Which solvable potential comes closest to the Gaussian-screened Coulomb potential?

In the continuum in three dimensions, H = −½∇² + V(r) in atomic units, with V(r) = −e^(−0.001r²)/r. With n radial nodes, bound the levels (n = 0, ℓ = 3), (n = 2, ℓ = 1), (n = 0, ℓ = 4) and (n = 3, ℓ = 0) by pointwise comparison with solvable potentials. Errors, in brackets, are relative to the binding energy.

Bounds are rounded outwards (lower ones down, upper ones up). Errors and the gap come from the printed numbers.

Let U be V plus the centrifugal term. If U − W ≥ c everywhere, min–max puts each level above c plus W's level, and U − W ≤ c puts it below. Each c is proved in interval arithmetic, for rounded parameters. Only some of the forms tried are listed. On each side the last is the best, leaving aside any that barely improves on a simpler one. Errors are measured from the middle of the node count's interval.

For n = 0, ℓ = 3, U = −e^(−0.001r²)/r + 6/r², and a validated node count gives −0.017171 < E < −0.017170.
- The Pöschl–Teller form, W = ½[α²s(s − 1)/sinh²(αr) − α²b(b + 1) sech²(αr)], has the level ½[−α²(b − s − 2n)²] if b > s + 2n. With α = 0.068, s = 2.82 and b = 5.14: W = 0.0118661088/sinh²(0.068r) − 0.0729657952 sech²(0.068r) and U − W ≥ −0.005211, tightest at r ≈ 19. Adding ½[−(0.068·2.32)²] ≈ −0.012444 gives E ≥ −0.01766 (2.9%).
- Pöschl–Teller, with α = 0.07, s = 4 and b = 6.51: W = 0.0294/sinh²(0.07r) − 0.119780745 sech²(0.07r) and U − W ≤ 0.00135, tightest at r ≈ 14 and 59. Adding ½[−(0.07·2.51)²] ≈ −0.01544 gives E ≤ −0.0140 (18%).
- The Kratzer form, W = ½[s(s − 1)/r² − b/r], has the level ½[−b²/(2n + 2s)²]. With s = 4.31 and b = 2.62: W = 7.13305/r² − 1.31/r and U − W ≤ 0.029198, tightest at r ≈ 10 and 23. Adding ½[−(2.62/8.62)²] ≈ −0.046191 gives E ≤ −0.01699 (1.1%).
- The trigonometric Rosen–Morse form, W = ½[s(s − 1)α²/sin²(αr) − bα cot(αr)], has the level ½[−b²/(2n + 2s)² + α²(n + s)²] inside a wall at π/α. With α = 0.021, s = 4.19 and b = 2.41: W = 0.00294722505/sin²(0.021r) − 0.025305 cot(0.021r) and U − W ≤ 0.02043, tightest at r ≈ 9.8 and 19. Adding ½[0.08799² − (2.41/8.38)²] ≈ −0.037483 gives E ≤ −0.01705 (0.70%).
The gap is 3.6%. This is how far the two best curves lie from U:
r | 7.1 | 11 | 15 | 21 | 28
probability inside r | 2% | 17% | 48% | 85% | 98%
Pöschl–Teller, below | 0.001475 | 0.000231 | 0.000208 | 0.000113 | 0.001655
trigonometric Rosen–Morse, above | 0.000429 | 0.000027 | 0.000044 | 0.000026 | 0.000704

For n = 2, ℓ = 1, U = −e^(−0.001r²)/r + 1/r², and a validated node count gives −0.015026 < E < −0.015025.
- Pöschl–Teller, with α = 0.11, s = 1.03 and b = 5.87: W = 0.000186945/sinh²(0.11r) − 0.243977745 sech²(0.11r) and U − W ≥ −0.01945, tightest at r ≈ 2.1 and 19. Adding ½[−(0.11·0.84)²] ≈ −0.00427 gives E ≥ −0.0238 (58%).
- The Eckart form, W = ½[s(s − 1)α²/sinh²(αr) − bα coth(αr)], has the level ½[−b²/(2n + 2s)² − α²(n + s)²] if b > 2α(n + s)². With α = 0.024, s = 2 and b = 2.33: W = 0.000576/sinh²(0.024r) − 0.02796 coth(0.024r) and U − W ≥ 0.02773, tightest at r ≈ 13 and ∞. Adding ½[−(2.33/8)² − 0.096²] ≈ −0.04702 gives E ≥ −0.0193 (28%).
- Coulomb, with s = 2 and b = 2: W = 1/r² − 1/r and U − W ≤ 0.02019, tightest at r ≈ 35. Adding ½[−(2/8)²] ≈ −0.03125 gives E ≤ −0.0110 (27%).
- Kratzer, with s = 2.15 and b = 2.28: W = 1.23625/r² − 1.14/r and U − W ≤ 0.02426, tightest at r ≈ 3.7 and 31. Adding ½[−(2.28/8.3)²] ≈ −0.03773 gives E ≤ −0.0134 (11%).
- Trigonometric Rosen–Morse, with α = 0.028, s = 2.05 and b = 2.12: W = 0.00084378/sin²(0.028r) − 0.02968 cot(0.028r) and U − W ≤ 0.013465, tightest at r ≈ 2.8 and 23. Adding ½[0.1134² − (2.12/8.1)²] ≈ −0.027821 gives E ≤ −0.01435 (4.5%).

For n = 0, ℓ = 4, U = −e^(−0.001r²)/r + 10/r², and a validated node count gives −0.002263 < E < −0.002262.
- Eckart, with α = 0.041, s = 5 and b = 2.9: W = 0.01681/sinh²(0.041r) − 0.05945 coth(0.041r) and U − W ≥ 0.05945, tightest at r ≈ 19 and ∞. Adding ½[−(2.9/10)² − 0.205²] ≈ −0.063063 gives E ≥ −0.00362 (60%).
- Pöschl–Teller, with α = 0.063, s = 4.04 and b = 5.22: W = 0.0243728352/sinh²(0.063r) − 0.0644335398 sech²(0.063r) and U − W ≥ −0.000035, tightest at r ≈ 10, 21 and ∞. Adding ½[−(0.063·1.18)²] ≈ −0.002763 gives E ≥ −0.00280 (24%).
- Pöschl–Teller, with α = 0.061, s = 5 and b = 6.53: W = 0.03721/sinh²(0.061r) − 0.09148245945 sech²(0.061r) and U − W ≤ 0.002903, tightest at r ≈ 20 and 46. Adding ½[−(0.061·1.53)²] ≈ −0.004355 gives E ≤ −0.00145 (36%).
- Kratzer, with s = 5.27 and b = 2.65: W = 11.25145/r² − 1.325/r and U − W ≤ 0.029629, tightest at r ≈ 22. Adding ½[−(2.65/10.54)²] ≈ −0.031607 gives E ≤ −0.00197 (13%).
- Eckart, with α = 0.027, s = 5.65 and b = 3.33: W = 0.00957632625/sinh²(0.027r) − 0.044955 coth(0.027r) and U − W ≤ 0.052936, tightest at r ≈ 14 and 28. Adding ½[−(3.33/11.3)² − 0.15255²] ≈ −0.055057 gives E ≤ −0.00212 (6.3%).

For n = 3, ℓ = 0, U = −e^(−0.001r²)/r, and a validated node count gives −0.01459 < E < −0.01458.
- Eckart, with α = 0.023, s = 1 and b = 2.31: W = −0.026565 coth(0.023r) and U − W ≥ 0.0265, tightest at r ≈ 13 and ∞. Adding ½[−(2.31/8)² − 0.092²] ≈ −0.04592 gives E ≥ −0.0195 (34%).
- Coulomb, with s = 1 and b = 2: W = −1/r and U − W ≤ 0.02019, tightest at r ≈ 35. Adding ½[−(2/8)²] ≈ −0.03125 gives E ≤ −0.0110 (25%).
- Kratzer, with s = 1.06 and b = 2.1: W = 0.0318/r² − 1.05/r and U − W ≤ 0.0216, tightest at r ≈ 34. Adding ½[−(2.1/8.12)²] ≈ −0.03344 gives E ≤ −0.0118 (19%).
- Trigonometric Rosen–Morse, with α = 0.033, s = 1.01 and b = 2.02: W = 0.00000549945/sin²(0.033r) − 0.03333 cot(0.033r) and U − W ≤ 0.00952, tightest at r ≈ 22. Adding ½[0.13233² − (2.02/8.02)²] ≈ −0.02296 gives E ≤ −0.0134 (8.1%).

By these comparisons, the step from (n = 0, ℓ = 3) up to (n = 2, ℓ = 1) is between −0.0023 and 0.0034, which leaves their order open.